From D towards DQG, one inequality at a time: BeF, (9e, 8o)

The bond length is set to 1.40 Å. H is the Coulomb Hamiltonian of 9 electrons in the 8 natural orbitals of a ²A₁ CASSCF/cc-pVDZ solution, with 2 inner orbitals (2 a₁) kept full. This finite model is defined by its integrals in double precision, and its lower bounds say nothing about the continuum.

Orbitals (C2v labels; main atomic weights; outer means beyond the valence shells):
1 (a₁): σ on F; F 2s 87%, F 2p 10%
2 (a₁): σ on F; F 2p 84%, F 2s 8%
3 (b₁), 4 (b₂): F 2pπ
5 (a₁): σ on Be; Be 2s 76%, Be 2p 21%
6 (b₁), 7 (b₂): partly outer F pπ
8 (a₁): partly outer F pσ

The determinant Φ with occupations |22221000⟩ and unpaired spins up lies at −114.1134 hartree. E is H's lowest doublet eigenvalue, in millihartree (mEh) from there, and −E will be called the correlation energy. Starting from the D lower bound, how much does each short violated inequality of type Q or G buy?

Energy bounds are rounded outwards (lower ones down, upper ones up). The gaps and percentages that follow come from the printed numbers.

⟨H⟩ is linear in the one- and two-electron density matrices (the moments), so its minimum under conditions that every state obeys is a lower bound, here certified in interval arithmetic. The minimizing moments are called the optimum. With annihilators a, occupations n = a†a and their total N, ⟨B†B⟩ ≥ 0 for any linear combination B of monomials aa (D), a†a† (Q) or a†a (G). With S_z = S = 1/2, the sum rules are ⟨X(N↑ − 5)⟩ = ⟨X(N↓ − 4)⟩ = ⟨XS₊⟩ = 0 for X = 1 or a†a.

Full CI (616 ²A₁ functions) gives a state Ψ with the leading weights |22221000⟩ 0.970, |22111110⟩ 0.0062, |21121101⟩ 0.0054, |21211011⟩ 0.0054, |22021200⟩ 0.0036, |22201020⟩ 0.0036 and occupations 1.999, 1.981, 1.980, 1.980, 1.000, 0.020, 0.020, 0.019. Ψ proves E ≤ −101.56 and is numerically exact, so a lower bound's gap to that is its own slack. D gives E ≥ −7268.4, a gap of 7057% of the correlation energy, and DQG gives E ≥ −104.13 (2.5%, in 1 s). Each step below finds a few monomials that expose a violation in the last optimum, imposes the condition on all their combinations (a small block of its matrix), and minimizes again. Progress is given as a share of the way from D to DQG. Moments are uncertified, and those of the D optimum include the occupations 4.241, 2.832, 0.931, 0.931, 0.003, 0.017, 0.017, 0.027.

Step 1. The optimum violates G on orbitals 1, 2 [σ on F]. For B = a†₁↑a₂↑, B†B = (1−n₁↑)n₂↑ = n₂↑ − n₁↑n₂↑ has the rounded mean 0.000 in Ψ, but −4.215 in that optimum. Then E ≥ −6893.9, up by 374.5, and 5.2% of the way.

Step 2. The optimum violates G on orbitals 1 [σ on F] and 3 [F 2pπ]. Take B₁ = a†₃↑a₁↓ and B₂ = a†₁↑a₃↓.
rounded mean of | Ψ | after step 1
B₁†B₁ = n₁↓(1−n₃↑) = n₁↓ − n₁↓n₃↑ | 0.010 | 0.132
B₂†B₂ = (1−n₁↑)n₃↓ = n₃↓ − n₁↑n₃↓ | 0.000 | −0.535
B₁†B₂ = a†₁↓a₃↑a†₁↑a₃↓ = −a†₁↑a†₁↓a₃↓a₃↑ | −0.001 | 3.324
The last column's −0.535 for B₂ is already impossible, and the cross term makes it worse. For B = B₁ − B₂, ⟨B†B⟩ = 0.132 − 0.535 − 2×3.324 = −7.051, against 0.012 in Ψ. Then E ≥ −6502.4, up by 391.5, and 11% of the way.

Step 3. The optimum violates G on orbitals 1 [σ on F] and 4 [F 2pπ]. For B = a†₄↑a₁↑, B†B = n₁↑(1−n₄↑) = n₁↑ − n₁↑n₄↑ has the mean 0.010 in Ψ, but −4.992 in that optimum. Then E ≥ −6149.5, up by 352.9, and 16% of the way.

Step 4. The optimum violates G on orbitals 1 [σ on F] and 4 [F 2pπ]. Take B₁ = a†₄↓a₁↓ and B₂ = a†₁↑a₄↑.
rounded mean of | Ψ | after step 3
B₁†B₁ = n₁↓(1−n₄↓) = n₁↓ − n₁↓n₄↓ | 0.010 | −0.367
B₂†B₂ = (1−n₁↑)n₄↑ = n₄↑ − n₁↑n₄↑ | 0.000 | −0.765
B₁†B₂ = a†₁↓a₄↓a†₁↑a₄↑ = a†₁↑a†₁↓a₄↓a₄↑ | 0.001 | −2.965
The last column's −0.765 for B₂ is already impossible, and the cross term makes it worse. For B = B₁ + B₂, ⟨B†B⟩ = −0.367 − 0.765 − 2×2.965 = −7.062, against 0.012 in Ψ. Then E ≥ −5529.4, up by 620.1, and 24% of the way.

Step 5. The optimum violates G on orbitals 1 [σ on F] and 5 [σ on Be]. For B = a†₁↑a₅↑, B†B = (1−n₁↑)n₅↑ = n₅↑ − n₁↑n₅↑ has the rounded mean 0.000 in Ψ, but −3.269 in that optimum. Then E ≥ −5436.0, up by 93.4, and 26% of the way.

Step 6. The optimum violates G on orbitals 1 [σ on F] and 3 [F 2pπ]. For B = a†₁↑a₃↑, B†B = (1−n₁↑)n₃↑ = n₃↑ − n₁↑n₃↑ has the rounded mean 0.000 in Ψ, but −2.758 in that optimum. Then E ≥ −5160.6, up by 275.4, and 29% of the way.

Step 7. The optimum violates G on orbitals 1, 2 [σ on F]. For B = a†₁↓a₂↑, B†B = (1−n₁↓)n₂↑ = n₂↑ − n₁↓n₂↑ has the rounded mean 0.000 in Ψ, but −3.635 in that optimum. Then E ≥ −4779.0, up by 381.6, and 35% of the way.

Step 8. The optimum violates G on orbitals 1 [σ on F] and 5 [σ on Be]. For B = a†₁↓a₅↑, B†B = (1−n₁↓)n₅↑ = n₅↑ − n₁↓n₅↑ has the rounded mean 0.000 in Ψ, but −3.579 in that optimum. Then E ≥ −4533.8, up by 245.2, and 38% of the way.

Step 9. The optimum violates G on orbitals 2 [σ on F] and 5 [σ on Be]. For B = a†₂↑a₅↓, B†B = (1−n₂↑)n₅↓ = n₅↓ − n₂↑n₅↓ has the rounded mean 0.000 in Ψ, but −2.044 in that optimum. Then E ≥ −4442.2, up by 91.6, and 39% of the way.

Step 10. The optimum violates G on orbitals 2 [σ on F] and 3 [F 2pπ]. For B = a†₂↑a₃↓, B†B = (1−n₂↑)n₃↓ = n₃↓ − n₂↑n₃↓ has the mean 0.007 in Ψ, but −2.051 in that optimum. Then E ≥ −4372.8, up by 69.4, and 40% of the way.

Some later steps, taken in the same way:
step | type | the block's lowest eigenvalue | E ≥ | of the way | gap over −E
15 | G | −1.4 | −3890.8 | 47% | 3731%
20 | G | −1.3 | −3596.2 | 51% | 3441%
30 | G | −0.79 | −2790.2 | 63% | 2647%
40 | Q | −0.69 | −2500.9 | 67% | 2362%

At step 10, withdrawing the block of step 1, 2, 3, 4, 5, 6, 7, 8, 9 or 10 would cost 1045.3, 415.7, 2.8, 420.9, 629.4, 532.0, 784.4, 268.6, 144.9 or 69.4 mEh. After step 40, the whole matrices still have an eigenvalue of −1.4 in Q and −4.1 in G.